Rydberg blockade on a 12-site fragment of the body-centred cubic lattice, at detuning Δ = 3

Among 12 atoms, the blockaded pairs are 1–3, 1–4, 1–5, 2–4, 2–5, 3–6, 3–7, 4–8, 6–9, 6–10, 7–10, 8–9, 8–11, 9–12, 11–12. No such pair may be doubly excited. In units of half the Rabi frequency, H = −Σ σˣᵢ − Δk on the allowed configurations, where k counts excited atoms and Δ = 3. Bound the lowest energy E₀.

Bounds, including those on Hψ/ψ, ⟨k⟩ and the cliques' levels, are rounded outwards (lower ones down, upper ones up). Widths come from the printed bounds.

Keeping the blockade only inside the cliques {1,5}, {2,4}, {3,6}, {7,10}, {8,11}, {9,12} enlarges the space, which can only lower the energy. Each clique is then a superatom whose drive grows as √size, with lowest level −(3 + √(9 + 4×2))/2 > −3.562, so E₀ ≥ −6×3.562 = −21.372.

Off-diagonal elements are ≤ 0, so E₀ ≥ min Hψ/ψ for any ψ > 0 (Barta). The N(k) configurations with k excitations leave at most F(k) atoms free to be excited. Take ψ = 1.78ᵏ. Then Hψ/ψ (last column) is lowest for an excited set that leaves the most free:
k | N | such a set | its free atoms | F | −k/1.78 − 3k − 1.78F ≥
0 | 1 | {} | {1…12} | 12 | −21.36
1 | 12 | {2} | {1,3,6…12} | 9 | −19.59
2 | 51 | {1,2} | {6…12} | 7 | −19.59
3 | 94 | {1,2,7} | {6,8,9,11,12} | 5 | −19.59
4 | 75 | {1,2,6,7} | {8,11,12} | 3 | −19.59
5 | 24 | {1,2,6,7,8} | {12} | 1 | −19.59
6 | 2 | {1,2,6,7,8,12} | {} | 0 | −21.38
So this ψ gives E₀ ≥ −21.38. From above, ψ = 5ᵏ weights the rows by N×25ᵏ, mostly k = 4 (3.9%), k = 5 (31.1%) and k = 6 (64.8%). The unrounded weights give ⟨k⟩ ≥ 5.605, so E₀ ≤ −(3 + 2/5)⟨k⟩ ≤ −19.05.

Now let ψ be any function of k. Barta gives E₀ ≥ −20.2 if every ratio r(k) = ψ(k+1)/ψ(k) has F(k)r(k) ≤ 20.2 − 3k − k/r(k−1). Rounding each down:
  r(0) = 20.2/12 → 1.683
  r(1) = (20.2 − 3 − 1/1.683)/9 → 1.845
  r(2) = (20.2 − 6 − 2/1.845)/7 → 1.873
  r(3) = (20.2 − 9 − 3/1.873)/5 → 1.919
  r(4) = (20.2 − 12 − 4/1.919)/3 → 2.038
  r(5) = (20.2 − 15 − 5/2.038)/1 → 2.746
and finally 20.2 − 18 − 6/2.746 ≈ 0.015 ≥ 0. This is a tridiagonal eigenproblem with squared off-diagonals (k+1)F(k) = 12, 18, 21, 20, 15, 6. Rayleigh's upper bound replaces F(k) by its mean (k+1)N(k+1)/N(k), giving 12, 2²×51/12 ≈ 17.0, 3²×94/51 ≈ 16.6, 4²×75/94 ≈ 12.8, 5²×24/75 ≈ 8.00, 6²×2/24 ≈ 3.00.

Barta's and Rayleigh's bounds, each optimized separately, with parameters counted after symmetry and widths relative to the 1.8233 that driving provably gains below −18:
  ψ(k), from the two tridiagonal eigenvalues (6 parameters): [−20.1926, −19.1124], 59%
  a factor per excited atom (2 parameters): [−21.3694, −19.2774], 115%
  × a function of k (7 parameters): [−20.1926, −19.2866], 50%
  × a factor per free atom (9 parameters): [−19.8873, −19.7225], 9.0%
  × second-neighbour pair factors (11 parameters): [−19.8797, −19.7313], 8.1%
  eigenvector (all 259 configurations): [−19.8234, −19.8233]

Eigenvectors also give E₀ ≥ −18.4605 at Δ = 2.75 and −21.2031 at 3.25. By concavity in Δ, the ground state's ⟨k⟩ lies between 4(19.8233 − 18.4605) = 5.4512 and 4(21.2031 − 19.8233) = 5.5192. So a measurement finds one of the 2 maximum independent sets with probability ≥ ⟨k⟩ − 5 ≥ 0.4512 (numerically 0.59).